Completing the square for a cosh-type well in three-dimensional hyperbolic space

(a) A particle in three-dimensional hyperbolic space of curvature −1 has H = −∇² + V with V = cosh²r + 4 sech⁴r (ħ²/2m = 1), where r is the distance from a fixed point. E₀ is its lowest energy. Bound E₀ from below by factorizing H, and from above by a trial state.
(b) As in (a), with V = cosh²r + 6 sech⁴r.

Bounds are rounded outwards (lower ones down, upper ones up). Gaps, and the percentages by which bounds miss, come from the rounded numbers as printed.

(a) The ground state has no node, so work among radial states. Here ∇²ψ = ψ″ + 2ψ′ coth r, with weight sinh²r. Put y = sech²r ∈ (0, 1], so that y′ = −2y tanh r, tanh²r = 1 − y and V = 1/y + 4y².

For real W(r), integrating ‖ψ′ + Wψ‖² by parts gives H = A†A + U, with A = d/dr + W and U = V + div W − W², where div W = W′ + 2W coth r. As A†A ≥ 0, E₀ ≥ inf U, and a number lies under U if the difference can be written with no negative term.

With W = a tanh r, U = 1/y + 2a − a² + (a² + a)y + 4y², and inf U is largest near a = 1.82. For W = 2 tanh r,
  div W = 4 + 2y and W² = 4 − 4y
  U = 1/y + 6y + 4y²
  y(U − 16/3) = 1 − 16y/3 + 6y² + 4y³ = (y − 1/3)²(26/3 + 4y) + 1/27 ≥ 0
so E₀ ≥ 16/3 > 5.33.

With W = (a + by) tanh r, U = 1/y + 2a − a² + (a² − 2ab + a)y + (2ab − b² + 3b + 4)y² + b²y³, and inf U is largest near a = 2.68 and b = −2.21. For W = (13/5 − 2y) tanh r,
  div W = 26/5 + 13y/5 − 6y² and W² = 169/25 − 429y/25 + 72y²/5 − 4y³
  U = 1/y − 39/25 + 494y/25 − 82y²/5 + 4y³
  y(U − 63/10) = 1 − 393y/50 + 494y²/25 − 82y³/5 + 4y⁴ = (y − 3/10)²[(1 − y)(10 − 4y) + 1] + 1/100 ≥ 0
so E₀ ≥ 63/10 = 6.3.

With W = (a + by + ky²) tanh r, U = 1/y + 2a − a² + (a² − 2ab + a)y + (2ab − 2ak − b² + 3b − 2k + 4)y² + (2ak + b² − 2bk + 5k)y³ + (2bk − k²)y⁴ + k²y⁵, and inf U is largest near a = 3.53, b = −5.29 and k = 2.84. For W = (17/5 − 5y + 14y²/5) tanh r,
  div W = 34/5 + 17y/5 − 103y²/5 + 14y³ and W² = 289/25 − 1139y/25 + 1951y²/25 − 1801y³/25 + 896y⁴/25 − 196y⁵/25
  U = 1/y − 119/25 + 1224y/25 − 2366y²/25 + 2151y³/25 − 896y⁴/25 + 196y⁵/25
  y(U − 101/15) = 1 − 862y/75 + 1224y²/25 − 2366y³/25 + 2151y⁴/25 − 896y⁵/25 + 196y⁶/25 = (y − 1/4)²[(y − 5/8)²[(196/25)(y − 79/56)² + 851/40] + 2(y − 249/320)² + 1953/51200] + (1/32)(y − 97/120)² + 109/92160 ≥ 0
so E₀ ≥ 101/15 > 6.73.

Upper bound. The mean energy of any trial state is at least E₀. The state ψ = (sech r)^a has ⟨yⁿ⁺¹⟩/⟨yⁿ⟩ = 2(a + n − 1)/(2a + 2n + 1), and kinetic energy 3a²/(2a + 1). So ⟨H⟩ = 3a²/(2a + 1) + (2a − 1)/(2(a − 2)) + 16a(a − 1)/((2a + 1)(2a + 3)), which has a minimum near a = 2.87, and a = 3 gives E₀ ≤ 27/7 + 5/2 + 32/21 = 331/42 < 7.89.

A more flexible state does better. Take ψ = (1 − 2y/3)φ with φ = (sech r)^(7/2), so that ψ′/φ = (11y/3 − 7/2) tanh r. Averaging over the normalized φ², ⟨yⁿ⁺¹⟩/⟨yⁿ⟩ = (2n + 5)/(2(n + 4)), so ⟨1/y⟩ = 2, ⟨y⟩ = 5/8, ⟨y²⟩ = 7/16, ⟨y³⟩ = 21/64 and ⟨y⁴⟩ = 33/128. Then
  norm = ⟨1 − 4y/3 + 4y²/9⟩ = 1 − 5/6 + 7/36 = 13/36
  kinetic = ⟨49/4 − 455y/12 + 352y²/9 − 121y³/9⟩ = 49/4 − 2275/96 + 154/9 − 847/192 = 721/576
  potential = ⟨1/y − 4/3 + 4y/9 + 4y² − 16y³/3 + 16y⁴/9⟩ = 2 − 4/3 + 5/18 + 7/4 − 7/4 + 11/24 = 101/72
and E₀ ≤ (721/576 + 101/72)/(13/36) = 1529/208 < 7.36.

So 6.73 ≤ E₀ ≤ 7.36, a gap of 15% of the zero-point energy (4.10). Numerically (uncertified) E₀ ≈ 7.100. On the same scale the lower bounds 5.33, 6.30 and 6.73 miss it by 43%, 20% and 9.0%, and the upper bounds 7.89 and 7.36 by 19% and 6.3%. In the numerical state, and for the last W, ⟨A†A⟩ makes up 24% of E₀ − 101/15 and ⟨U − 101/15⟩ the other 76%.

(b) Put y = sech²r ∈ (0, 1], so that y′ = −2y tanh r, tanh²r = 1 − y and V = 1/y + 6y².

With W = a tanh r, U = 1/y + 2a − a² + (a² + a)y + 6y², and inf U is largest near a = 1.76. For W = 2 tanh r,
  div W = 4 + 2y and W² = 4 − 4y
  U = 1/y + 6y + 6y²
  y(U − 28/5) = 1 − 28y/5 + 6y² + 6y³ = (y − 1/3)²(41/5 + 6y) + (9/5)(y − 2/9)² ≥ 0
so E₀ ≥ 28/5 = 5.6.

With W = (a + by) tanh r, U = 1/y + 2a − a² + (a² − 2ab + a)y + (2ab − b² + 3b + 6)y² + b²y³, and inf U is largest near a = 2.72 and b = −2.76. For W = (5/2 − 5y/2) tanh r,
  div W = 5 + 5y/2 − 15y²/2 and W² = 25/4 − 75y/4 + 75y²/4 − 25y³/4
  U = 1/y − 5/4 + 85y/4 − 81y²/4 + 25y³/4
  y(U − 27/4) = 1 − 8y + 85y²/4 − 81y³/4 + 25y⁴/4 = (y − 3/10)²[(1 − y)(41/4 − 25y/4) + 334/655] + (289/10480)(y − 91/85)² ≥ 0
so E₀ ≥ 27/4 = 6.75.

With W = (a + by + ky²) tanh r, U = 1/y + 2a − a² + (a² − 2ab + a)y + (2ab − 2ak − b² + 3b − 2k + 6)y² + (2ak + b² − 2bk + 5k)y³ + (2bk − k²)y⁴ + k²y⁵, and inf U is largest near a = 3.56, b = −5.95 and k = 3.11. For W = (18/5 − 6y + 3y²) tanh r,
  div W = 36/5 + 18y/5 − 24y² + 15y³ and W² = 324/25 − 1404y/25 + 504y²/5 − 468y³/5 + 45y⁴ − 9y⁵
  U = 1/y − 144/25 + 1494y/25 − 594y²/5 + 543y³/5 − 45y⁴ + 9y⁵
  y(U − 115/16) = 1 − 5179y/400 + 1494y²/25 − 594y³/5 + 543y⁴/5 − 45y⁵ + 9y⁶ = (y − 7/10)²[(y − 1/5)²[9(y − 8/5)² + 456/25] + (567/100)(y − 23/90)²] + (1/8)(y − 1/5)² + 893/200000 + 399y/50000 ≥ 0
so E₀ ≥ 115/16 > 7.18.

Upper bound. The state ψ = (sech r)^a has ⟨yⁿ⁺¹⟩/⟨yⁿ⟩ = 2(a + n − 1)/(2a + 2n + 1), and kinetic energy 3a²/(2a + 1). So ⟨H⟩ = 3a²/(2a + 1) + (2a − 1)/(2(a − 2)) + 24a(a − 1)/((2a + 1)(2a + 3)), which has a minimum near a = 2.81, and a = 3 gives E₀ ≤ 27/7 + 5/2 + 16/7 = 121/14 < 8.65.

A more flexible state does better. Take ψ = (1 − 3y/4)φ with φ = (sech r)^(7/2), so that ψ′/φ = (33y/8 − 7/2) tanh r. Averaging over the normalized φ², ⟨yⁿ⁺¹⟩/⟨yⁿ⟩ = (2n + 5)/(2(n + 4)), so ⟨1/y⟩ = 2, ⟨y⟩ = 5/8, ⟨y²⟩ = 7/16, ⟨y³⟩ = 21/64 and ⟨y⁴⟩ = 33/128. Then
  norm = ⟨1 − 3y/2 + 9y²/16⟩ = 1 − 15/16 + 63/256 = 79/256
  kinetic = ⟨49/4 − 329y/8 + 2937y²/64 − 1089y³/64⟩ = 49/4 − 1645/64 + 20559/1024 − 22869/4096 = 4263/4096
  potential = ⟨1/y − 3/2 + 9y/16 + 6y² − 9y³ + 27y⁴/8⟩ = 2 − 3/2 + 45/128 + 21/8 − 189/64 + 891/1024 = 1427/1024
and E₀ ≤ (4263/4096 + 1427/1024)/(79/256) = 9971/1264 < 7.89.

So 7.18 ≤ E₀ ≤ 7.89, a gap of 17% of the zero-point energy (4.16). Numerically (uncertified) E₀ ≈ 7.593. On the same scale the lower bounds 5.60, 6.75 and 7.18 miss it by 48%, 20% and 9.9%, and the upper bounds 8.65 and 7.89 by 25% and 7.1%. In the numerical state, and for the last W, ⟨A†A⟩ makes up 17% of E₀ − 115/16 and ⟨U − 115/16⟩ the other 83%.